Four spin-½ fermions in a box with two barriers, in one dimension

Four spin-½ fermions (ħ = m = 1) move in the continuum between hard walls at x = ±5, in the potential v(x) = χ[−2, −1] + χ[1, 2], where χ is 1 on its interval and 0 elsewhere. They have the softened dipolar repulsion w(r) = 1/(r² + 0.5625)^(3/2). E is the lowest singlet, and E′ the lowest triplet.

Bounds, including those on one-particle levels and Onsager's cost, are rounded outwards (lower ones down, upper ones up). Gaps come from the printed numbers.

The lowest one-particle levels are:
orbital | free wavenumber | energy to first order in v | certified at least
1 | (1/10)π | 0.049 + 0.316 | 0.279
2 | (1/5)π | 0.197 + 0.258 | 0.345
3 | (3/10)π | 0.444 + 0.037 | 0.487
4 | (2/5)π | 0.790 + 0.322 | 1.152
5 | (1/2)π | 1.234 + 0.200 | 1.422
6 | (3/5)π | 1.777 + 0.118 | 1.906
Dropping w gives E ≥ 2 × 0.279 + 2 × 0.345 = 1.248.

Onsager: w is positive definite, so the four particles with countercharges 0.6, 0.5, 0.5 and 0.6 at −3.5, −1, 1 and 3.5 have energy ≥ 0, self-terms included. In place of their repulsion, v gains 0.6w(|x + 3.5|) + 0.5w(|x + 1|) + 0.5w(|x − 1|) + 0.6w(|x − 3.5|), at a cost of ½(4 + 0.6² + 0.5² + 0.5² + 0.6²)w(0) + 0.25w(2) + 0.6w(2.5) + 0.6w(4.5) + 0.36w(7) ≤ 6.254. The new levels give E ≥ 2 × 1.061 + 2 × 1.134 − 6.254 = −1.864, worse than dropping w.

A preliminary trial state gives E ≤ 2.44. Bazley's inequality w ≥ P[P(w + c)⁻¹P]⁻¹P − c holds for any projection P and shift c > 0. If P keeps the orbital products with energy under the cutoff 2.44 + 6c, all others stay at or above 2.44, and a finite matrix gives the bound. Projected singly, the pairs in the orbitals (1,1,2,2), even or odd under exchange, would trade means for harmonic means:
pair | number | ⟨w⟩ | 1/⟨1/(w + 0.05)⟩ − 0.05
(1,1) even | 1 | 0.401 | 0.060
(1,2) odd | 3 | 0.353 − 0.327 ≈ 0.026 | 0.014
(1,2) even | 1 | 0.353 + 0.327 ≈ 0.680 | 0.137
(2,2) even | 1 | 0.530 | 0.049
First order is about 1.248 + 0.401 + 3 × 0.026 + 0.680 + 0.530 ≈ 2.937. The cutoff 2.74 keeps 21 singlets and gives 2.014. The best trial state's main configurations in the first eight orbitals have these uncertified weights.
orbitals | energy | in that matrix's lowest state | in the best trial state
(1,1,2,2) | 2 × 0.279 + 2 × 0.345 = 1.248 | 0.8589 | 0.6600
(1,1,3,3) | 2 × 0.279 + 2 × 0.487 = 1.532 | 0.0321 | 0.0847
(1,2,2,3) | 0.279 + 2 × 0.345 + 0.487 = 1.456 | 0.0271 | 0.0651
(2,2,3,3) | 2 × 0.345 + 2 × 0.487 = 1.664 | 0.0681 | 0.0637
(1,2,3,4) | 0.279 + 0.345 + 0.487 + 1.152 = 2.263 | 0.0077 | 0.0230
(1,1,2,6) | 2 × 0.279 + 0.345 + 1.906 = 2.809 | left out | 0.0150
(1,2,4,5) | 0.279 + 0.345 + 1.152 + 1.422 = 3.198 | left out | 0.0124
all others | – | 0.0061 | 0.0761

Rayleigh–Ritz gives upper bounds, and gaps are relative to w's effect, 1.17.
c | cutoff | states | lower | upper | gap | time
0.05 | 2.74 | 21 | 2.01 | 2.63 | 53% | 30 ms
0.2 | 3.64 | 51 | 2.24 | 2.50 | 22% | 40 ms
0.5 | 5.44 | 155 | 2.363 | 2.431 | 5.8% | 60 ms
1 | 8.44 | 459 | 2.403 | 2.420 | 1.5% | 0.14 s
2 | 14.44 | 1576 | 2.4146 | 2.4172 | 0.22% | 1.4 s
At the fixed cutoff 8.44, c = 0.05 gives 2.370, c = 0.5 gives 2.396, c = 1 gives 2.403 and c = 1.1 gives only the omitted states' 8.44 − 6 × 1.1 = 1.84. Altogether 2.4146 ≤ E ≤ 2.4172.

The same method encloses the other states.
state | bound without w | main orbitals and weight | lower | upper | minus E
lowest triplet | 1.390 | (1,1,2,3), 87% | 2.4569 | 2.4631 | [0.0397, 0.0485]
lowest quintet | 2.263 | (1,2,3,4), 98% | 2.80950 | 2.81031 | [0.39230, 0.39571]
The ratio of the quintet's excitation energy to the triplet's lies in [8.0, 10.0].

Other repulsions give:
w | E | E′ − E
0.1/(r² + 0.5625)^(3/2) | [1.4082, 1.4096] | [0.1097, 0.1124]
0.25/(r² + 0.5625)^(3/2) | [1.6166, 1.6219] | [0.0784, 0.0882]
0.5/(r² + 0.5625)^(3/2) | [1.914, 1.927] | [0.049, 0.074]
1.5/(r² + 0.5625)^(3/2) | [2.792, 2.806] | [0.021, 0.052]